Barta's bound for the Heisenberg model on a 16-site fragment of the honeycomb lattice

For 16 spins 1/2, H = Σ Sᵢ·Sⱼ over 17 bonds: 1–2, 1–4, 2–5, 3–4, 3–6, 4–7, 5–8, 6–9, 7–8, 7–10, 8–11, 9–10, 9–14, 11–12, 11–15, 13–14, 13–16. Bound the lowest energy E with total Sᶻ = 1, and the step from E to the lowest energy with Sᶻ = 2.

Bounds are rounded outwards (lower ones down, upper ones up) unless marked “about”. Errors and the step's range come from the printed bounds.

Rotating the sublattice {1,3,5,7,9,11,13} by π about z (Marshall) makes every exchange element −1/2, so E ≥ min Hψ/ψ for any ψ > 0 on the 11,440 configurations with 7 spins down. By Lieb–Mattis the ground state has spin (9 − 7)/2 = 1, so E is its energy. If a counts antiparallel bonds, ψ = 1 has Hψ/ψ = 4.25 − a. As a is at most 17 and averages 17×2×7×9/(16×15) = 357/40, −12.75 ≤ E ≤ −4.675.

Take ψ = tᵃ with t = 1.35. Exchanging an antiparallel bond's spins adds −½t^(the change in a) to the diagonal energy. The worst configuration at each a:
a | configurations | down spins of the worst | Hψ/ψ
17 | 1 | {1,3,5,7,9,11,13} | −4.25 − ½(t⁻¹ + 6t⁻² + 7t⁻³ + 3t⁻⁴) ≥ −8.141
16 | 1 | {1,3,5,7,9,11,16} | −3.75 − ½(t + t⁻¹ + 5t⁻² + 6t⁻³ + 3t⁻⁴) ≥ −7.839
15 | 18 | {2,4,6,8,10,11,13} | −3.25 − ½(3 + 4t⁻¹ + 4t⁻² + 3t⁻³ + t⁻⁴) ≥ −8.090
14 | 91 | {1,3,5,9,10,11,13} | −2.75 − ½(t³ + 6t⁻¹ + 7t⁻²) ≥ −8.123
13 | 265 | {1,3,5,8,9,11,13} | −2.25 − ½(t⁴ + 3 + 4t⁻¹ + 3t⁻² + 2t⁻³) ≥ −8.122
12 | 698 | {1,6,7,8,9,11,13} | −1.75 − ½(t³ + t² + 4 + 5t⁻¹ + t⁻²) ≥ −8.018
11 | 1417 | {1,5,6,8,9,11,13} | −1.25 − ½(t⁴ + t² + 2t + 3 + 2t⁻¹ + 2t⁻²) ≥ −7.962
10 | 1986 | {1,5,6,8,9,11,16} | −0.75 − ½(t⁴ + t² + 4t + 3 + t⁻²) ≥ −7.797
9 | 2162 | {1,2,6,9,10,11,16} | −0.25 − ½(3t³ + 2t² + t + 1 + 2t⁻²) ≥ −7.487
8 | 2035 | {1,4,7,8,11,13,14} | 0.25 − ½(4t³ + t² + t + 2) ≥ −7.257
7 | 1508 | {3,4,5,7,8,13,14} | 0.75 − ½(t⁴ + 3t³ + 2t² + t) ≥ −7.099
6 | 809 | {5…10,16} | 1.25 − ½(2t⁴ + t³ + 2t² + t) ≥ −5.800
5 | 333 | {2,5…10} | 1.75 − ½(2t⁴ + t³ + 2t²) ≥ −4.625
4 | 98 | {1,3,4,6,11,12,15} | 2.25 − ½(2t⁴ + t³ + t²) ≥ −3.213
3 | 16 | {1,2,4,5,7,8,10} | 2.75 − ½(t⁴ + 2t³) ≥ −1.372
2 | 2 | {1,2,5,8,11,12,15} | 3.25 − ½(t⁴ + t³) ≥ 0.359
So E ≥ −8.141. Raising t worsens the row a = 13, and lowering it a = 17. Numerically, those values of a hold 18% and 10% of the true state's weight.

For comparison, H is the sum of the stars of 2 and 3 bonds around {1,3,5,7,9,11,13}, with the minima −(2 + 2)/4 and −(3 + 2)/4, so E ≥ −4×1 − 3×1.25 = −7.75.

The eigenvector certifies −7.07541 ≤ E ≤ −7.07540. Barta's and Rayleigh's bounds, each optimized, with parameters counted after symmetry and errors relative to that upper end:
  tᵃ (1 parameter): −8.126 (15%) and −6.598 (6.7%)
  a factor per bond and site (30 parameters, 0.5 s): −7.566 (6.9%) and −6.810 (3.8%)
  + pairs at distance 2 (52 parameters, 1 s): −7.475 (5.6%) and −6.983 (1.3%)
  + all pairs (105 parameters, 9 s): −7.300 (3.2%) and −7.051 (0.34%)
Rayleigh's best t is about 1.629, and at its unrounded value Barta's bound is about −12.7.

With 6 spins down, such functions give [−6.764, −6.518]. So by them alone the step lies between −6.764 + 7.051 = 0.287 and −6.518 + 7.3 = 0.782. That sector's eigenvector certifies [−6.53215, −6.53214], and the two eigenvectors narrow the difference to [0.54325, 0.54327].